Casimir bounds for Fe₁₀Gd₄ as a triakis octahedron

Sites 1, 2, 4…8, 10, 11, 12 are Fe³⁺ (s = 5/2); sites 3, 9, 13, 14 are Gd³⁺ (s = 7/2). H = Σ J Sᵢ·Sⱼ over 36 bonds (model values, cm⁻¹):
J = 20 on 1–2, 1–4, 1–12, 2–7, 4–5, 5–6, 5–10, 6–7, 7–8, 8–11, 10–11, 11–12
J = 10 on 2–4, 2–6, 2–8, 2–12, 4–6, 4–10, 4–12, 6–8, 6–10, 8–10, 8–12, 10–12
J = 2 on 2–3, 2–14, 3–4, 3–6, 4–13, 6–9, 8–9, 8–14, 9–10, 10–13, 12–13, 12–14
Bound E₀, the lowest of its 2.5×10¹¹ energies, by splitting H into solvable pieces.

Bounds, including those in the coupled state's steps, are rounded outwards (lower ones down, upper ones up). Gaps, the slack and its shares come from the printed numbers.

If H is a sum of pieces, E₀ is at least the sum of their lowest eigenvalues. S(A) sums the spins on the sites A, so S(A)² = Σ s(s+1) + 2Σ Sᵢ·Sⱼ. Two such spins of sizes a and b, coupled to c (written a ⊗ b → c), have S(A)·S(B) = [c(c+1) − a(a+1) − b(b+1)]/2. Images are under the 24 symmetries generated by (2 4)(5 7)(8 10)(13 14), (1 7 5)(2 6 4)(8 10 12)(9 13 14) and (1 7 11 5)(2 8 10 4)(3 14 9 13)(6 12).

Minimizing each bond, E₀ ≥ −12×20×(5/2)×(5/2 + 1) − 12×2×(5/2)×(7/2 + 1) − 12×10×(5/2)×(5/2 + 1) = −3420. That would need S₂·S(1,3,4,6,7,8,12,14) = −6×8.75 − 2×11.25 = −75, below its minimum −57.5.

A star is a site with some of its neighbours. A linear program shares the couplings among stars:
  2 S₂·S(1,3,4,6,7,8,12,14) ≥ −2×(5/2)×(22 + 1) = −115 [6 images]
  3 S₂·S(1,4,6,7,8,12) ≥ −3×(5/2)×(15 + 1) = −120 [6 images]
  15 S₁·S(2,4,12) ≥ −15×(5/2)×(15/2 + 1) = −318.75; likewise S₅·S(4,6,10), S₇·S(2,6,8) and S₁₁·S(8,10,12)
Pairs in several pieces get their full J: 15 + 3 + 2 = 20 on 1–2; 2×3 + 2×2 = 10 on 2–4 (and pairs equivalent by symmetry). So E₀ ≥ −6×115 − 6×120 − 4×318.75 = −2685. No weights do better: ⟨Sᵢ·Sⱼ⟩ = −85/12 on 1–2; −8.75 on 2–3; −155/24 on 2–4 (and images) obeys all such inequalities at this energy. But it makes S(2,3,4,6)² = 42 + 2×(−3×8.75 − 3×155/24) = −49.25, below its minimum 0.

Adding triangles and tetrahedra:
  4 S₁·S(2,4,12) ≥ −4×(5/2)×(15/2 + 1) = −85; likewise S₅·S(4,6,10), S₇·S(2,6,8) and S₁₁·S(8,10,12)
  S(2,3,4,6)² ≥ 0; likewise S(2,8,12,14)², S(4,10,12,13)² and S(6,8,9,10)²
  4 S(1,2,4)² ≥ 4×(1/2)×(3/2) = 3 [12 images]
Pairs in several pieces get their full J: 2×8 + 4 = 20 on 1–2; 8 + 2 = 10 on 2–4 (and pairs equivalent by symmetry). Subtract the squares' s(s+1) terms, 156×8.75 + 4×15.75 = 1428. So E₀ ≥ −4×85 + 12×3 − 1428 = −1732. Bicliques such as S(2,4)·S(1,3,6,12) gain nothing.

S(A)², S(B)² and S(A)·S(B) commute, so mixed pieces are solvable too, bonded or not:
  20 S₁·S(2,4,12) + 4.4 S(2,4,12)² is least at 5/2 ⊗ 11/2 → 3: 20×(−16.25) + 4.4×35.75 = −167.7 [4 images]
  2 S₃·S(2,4,6) + 0.6 S(2,4,6)² is least at 7/2 ⊗ 11/2 → 2: 2×(−22.75) + 0.6×35.75 = −24.05 [4 images]
Pairs in several pieces get their full J: 8.8 + 1.2 = 10 on 2–4 (and pairs equivalent by symmetry). Subtract the squares' s(s+1) terms, 60×8.75 = 525. So E₀ ≥ −4×167.7 − 4×24.05 − 525 = −1292.

Any state's mean energy bounds E₀ from above. A collinear state with 2, 4, 6, 8, 10, 12 down frustrates 2–4, 2–6, 2–8, 2–12, 4–6, 4–10, 4–12, 6–8, 6–10, 8–10, 8–12, 10–12 and gives −12×125 − 12×17.5 + 12×62.5 = −960. In a coupled state Sᵢ acts as gᵢS(A) (projection theorem), with g = 1 at first. Joining A to B adds the energy K times the product S(A)·S(B), where K = Σ J gᵢgⱼ over the bonds between them:
  Align S(1,11) to 5: g = 1/2.
  Align S(2,10) to 5: g = 1/2.
  Align S(3,13,14) to 21/2: g = 1/3.
  Align S(4,8) to 5: g = 1/2.
  Align S(5,7) to 5: g = 1/2.
  S(1,11) with S₁₂, 5 ⊗ 5/2 → 5/2: product (8.75 − 30 − 8.75)/2 = −15, K = 2×20×(1/2) = 20, energy −300; g scales by (30 − 15)/8.75 = 12/7 and −5/7.
  S(5,7) with S₆, 5 ⊗ 5/2 → 5/2: product (8.75 − 30 − 8.75)/2 = −15, K = 2×20×(1/2) = 20, energy −300; g scales by (30 − 15)/8.75 = 12/7 and −5/7.
  S(1,11,12) with S(3,13,14), 5/2 ⊗ 21/2 → 13: product (182 − 8.75 − 120.75)/2 = 26.25, K = 2×2×(−5/7)×(1/3) = −20/21, energy −25; g scales by (8.75 + 26.25)/182 = 5/26 and 21/26.
  S(2,10) with S(4,8), 5 ⊗ 5 → 6: product (42 − 30 − 30)/2 = −9, K = 4×10×(1/2)×(1/2) = 10, energy −90; g scales by 1/2 and 1/2.
  S(1,3,11,12,13,14) with S(5,6,7), 13 ⊗ 5/2 → 31/2: product (255.75 − 182 − 8.75)/2 = 32.5, K = 2×(−5/7)×(7/26) = −5/13, energy −12.5; g scales by (182 + 32.5)/255.75 = 26/31 and 5/31.
  S(1,3,5,6,7,11,12,13,14) with S(2,4,8,10), 31/2 ⊗ 6 → 19/2: product (99.75 − 255.75 − 42)/2 = −99, K = 8×20×(30/217)×(1/4) + 6×2×(7/31)×(1/4) + 8×10×(−25/217)×(1/4) = 121/31, energy −11979/31; g scales by (255.75 − 99)/99.75 = 11/7 and −4/7.
  S(1…8,10…14) with S₉, 19/2 ⊗ 7/2 → 13: product (182 − 99.75 − 15.75)/2 = 33.25, K = 2×(−275/1519) + 2×2×(−1/7) < −0.933, energy < −31.0.
So E₀ ≤ −2×300 − 25 − 90 − 12.5 − 11979/31 − 31.0 < −1144.9, with S = 13.

method | certified E₀ | relative gap to −1222.6
36 bonds | ≥ −3420.0 | 180%
+ 1514 stars | ≥ −2685.0 | 120%
+ 40 triangles and tetrahedra | ≥ −1732.0 | 42%
+ 150 bicliques | ≥ −1732.0 | 42%
8 pieces as above | ≥ −1292.0 | 5.7%
SDP, ⟨O†O⟩ ≥ 0 for O linear in the spins (10 moments, <0.1 s) | ≥ −1425.5 | 17%
SDP, O quadratic (251 moments, 0.3 s) | ≥ −1255.6 | 2.7%
collinear | ≤ −960.0 | 21%
coupled | ≤ −1144.9 | 6.4%
matrix-product state (80 multiplets kept, S = 12, 16 s) | ≤ −1222.6 | 0

Uncertified ⟨Sᵢ·Sⱼ⟩, averaged over images, in the matrix-product state (coupled state in brackets): −5.51 (−4.78) on 1–2, −6.55 (−5.65) on 2–3, 2.15 (1.15) on 2–4. The last split's slack, −1222.6 + 1292 = 69.4, divides among its pieces by how far their means in that state (from unrounded correlations) exceed their minima:
piece | mean | minimum | share with images
20 S₁·S(2,4,12) + 4.4 S(2,4,12)² | −158.6 | −167.7 | 52%
2 S₃·S(2,4,6) + 0.6 S(2,4,6)² | −15.8 | −24.05 | 48%